Bound states of a waveguide junction with four leads

· · · · ↑ · ·
← A · B C · ·
· D · E · · ·
· F G H I · ↑
· · J · K L M
N O P · Q · ·
R · S · T → ·

The lettered columns are 2, 1, 2, 1, 2, 1 and 1 wide, and the rows, from the top, 2, 2, 2, 1, 1 and 1 high. Each arrow continues its row or column to infinity. With hard walls, bound the eigenvalues λₙ of −∇² below the continuum.

Bounds are rounded outwards (lower ones down, upper ones up). Gaps and binding energies come from the printed numbers.

The leads are 1 and 2 wide, so the continuum's edge is π²/4 = 2.467401. Hersch's method gives each shared border its own number p, and adds p∫ψ² over that border to the energy on one side and −p∫ψ² on the other, which changes nothing in total. Each piece then separates into intervals with these Robin coefficients at their ends (∞ at walls), and λ₁ is at least the lowest piece's level. The table gives each interval's two coefficients and its ground state, with rounded constants and coordinates measured within the piece, and adds up the exact levels, each rounded down.

piece | x ends: ground state | y ends: ground state | level ≥
A | (0.9, ∞): sin(1.99(1−x)) | (−1.5, ∞): sinh(1.49(2−y)) | 3.978 − 2.228 = 1.750
B | (∞, 0.2): sin(1.69x) | (−1.1, ∞): sinh(1.07(2−y)) | 2.851 − 1.145 = 1.706
C | (−0.2, ∞): sin(0.632(2−x)) | (∞, 0.9): sin(1.12y) | 0.399 + 1.261 = 1.660
D | (∞, ∞): sin(πx) | (−2.8, 1.5): cosh(2.80(2−y) + 0.60) | 9.869 − 7.841 = 2.028
E | (∞, ∞): sin(πx) | (−2.8, 1.1): cosh(2.80(2−y) + 0.42) | 9.869 − 7.841 = 2.028
F | (∞, −1): x | (∞, 2.8): sin(1.35y) | 1.813
G | (1, 0.2): sin(0.648x + 0.57) | (0.8, ∞): sin(1.10(2−y)) | 0.419 + 1.209 = 1.628
H | (−0.2, 0): cosh(0.463(1−x)) | (∞, 2.8): sin(1.35y) | −0.215 + 1.813 = 1.598
I | (0, ∞): cos(πx/4) | (0.5, ∞): sin(1.01(2−y)) | 0.616 + 1.028 = 1.644
J | (∞, ∞): sin(πx/2) | (0.6, −0.8): cosh(0.852y + 0.88) | 2.467 − 0.727 = 1.740
K | (∞, 2.8): sin(1.35x) | (0.9, −0.5): sinh(0.210y + 0.24) | 1.813 − 0.045 = 1.768
L | (−2.8, 2.1): cosh(2.80(1−x) + 0.97) | (∞, ∞): sin(πy) | −7.857 + 9.869 = 2.012
M | (−2.1, ∞): sinh(2.03(1−x)) | (∞, 2.87): sin(2.44y) | −4.116 + 5.941 = 1.825
N | (∞, −1.6): sinh(1.59x) | (1.2, ∞): sin(2.09(1−y)) | −2.543 + 4.375 = 1.832
O | (1.6, −2.8): cosh(2.81x + 0.65) | (∞, ∞): sin(πy) | −7.872 + 9.869 = 1.997
P | (2.8, ∞): sin(1.35(2−x)) | (1.2, −0.6): sinh(0.316y + 0.27) | 1.813 − 0.101 = 1.712
Q | (∞, ∞): sin(πx/2) | (1, −0.9): sinh(0.881y + 1.4) | 2.467 − 0.776 = 1.691
R | (∞, ∞): sin(πx/2) | (∞, −1.2): sinh(0.790y) | 2.467 − 0.625 = 1.842
S | (∞, ∞): sin(πx/2) | (∞, −1.2): sinh(0.790y) | 2.467 − 0.625 = 1.842
T | (∞, 2.87): sin(1.35x) | (∞, −1): y | 1.824

The leads at A and C, with p = −0.9, have π²/4 − 0.9² ≥ 1.657 and the leads at M and T, with p = −2.87, have π² − 2.87² ≥ 1.632. So λ₁ ≥ 1.598.

Cutting off a lead 1.5 widths down with a Robin wall of coefficient κ leaves a tail that costs at least its threshold minus κ². So λₙ is at least the smaller of that and the cut region's n-th level, which finite elements bound by Lehmann–Goerisch. The same functions, with tails that decay at the rate κ, give upper bounds. Binding is the edge minus the upper bound.

n | widest lead's κ | lower | upper | binding/edge | gap/binding
1 | 0.7253 | 1.94106 | 1.94114 | 21.3% | 0.015%
2 | 0.3266 | 2.36058 | 2.36067 | 4.33% | 0.084%
3 | 0.2481 | 2.40569 | 2.40578 | 2.50% | 0.15%

Neumann cuts at the arrows' tails (Robin ones in narrower leads) leave level 4 at or above 3.084, so exactly three levels lie below the edge. The maps give the trial probabilities in percent (uncertified), with the sign of ψ, or ± where both signs matter.

n = 1, with under 1% in the leads:
 · <1  · <1 <1  ·  ·
 · <1  · <1  ·  ·  ·
 ·  3 49 16 14  ·  ·
 ·  · 11  ·  3 <1 <1
<1 <1  3  ·  1  ·  ·
<1  · <1  · <1  ·  ·

n = 2, with under 1% in the leads:
  ·  <1   ·  <1  <1   ·   ·
  ·  <1   ·  <1   ·   ·   ·
  ·  −2 −15  +4 +37   ·   ·
  ·   ·  −7   · +22  <1  <1
 <1  <1  −3   ·  +8   ·   ·
 <1   ·  −1   ·  +1   ·   ·

n = 3, with 54% in the leads:
  ·  <1   ·  +5 +41   ·   ·
  ·  <1   ·  <1   ·   ·   ·
  ·  <1  <1  <1  <1   ·   ·
  ·   ·  <1   ·  <1  <1  <1
 <1  <1  <1   ·  <1   ·   ·
 <1   ·  <1   ·  <1   ·   ·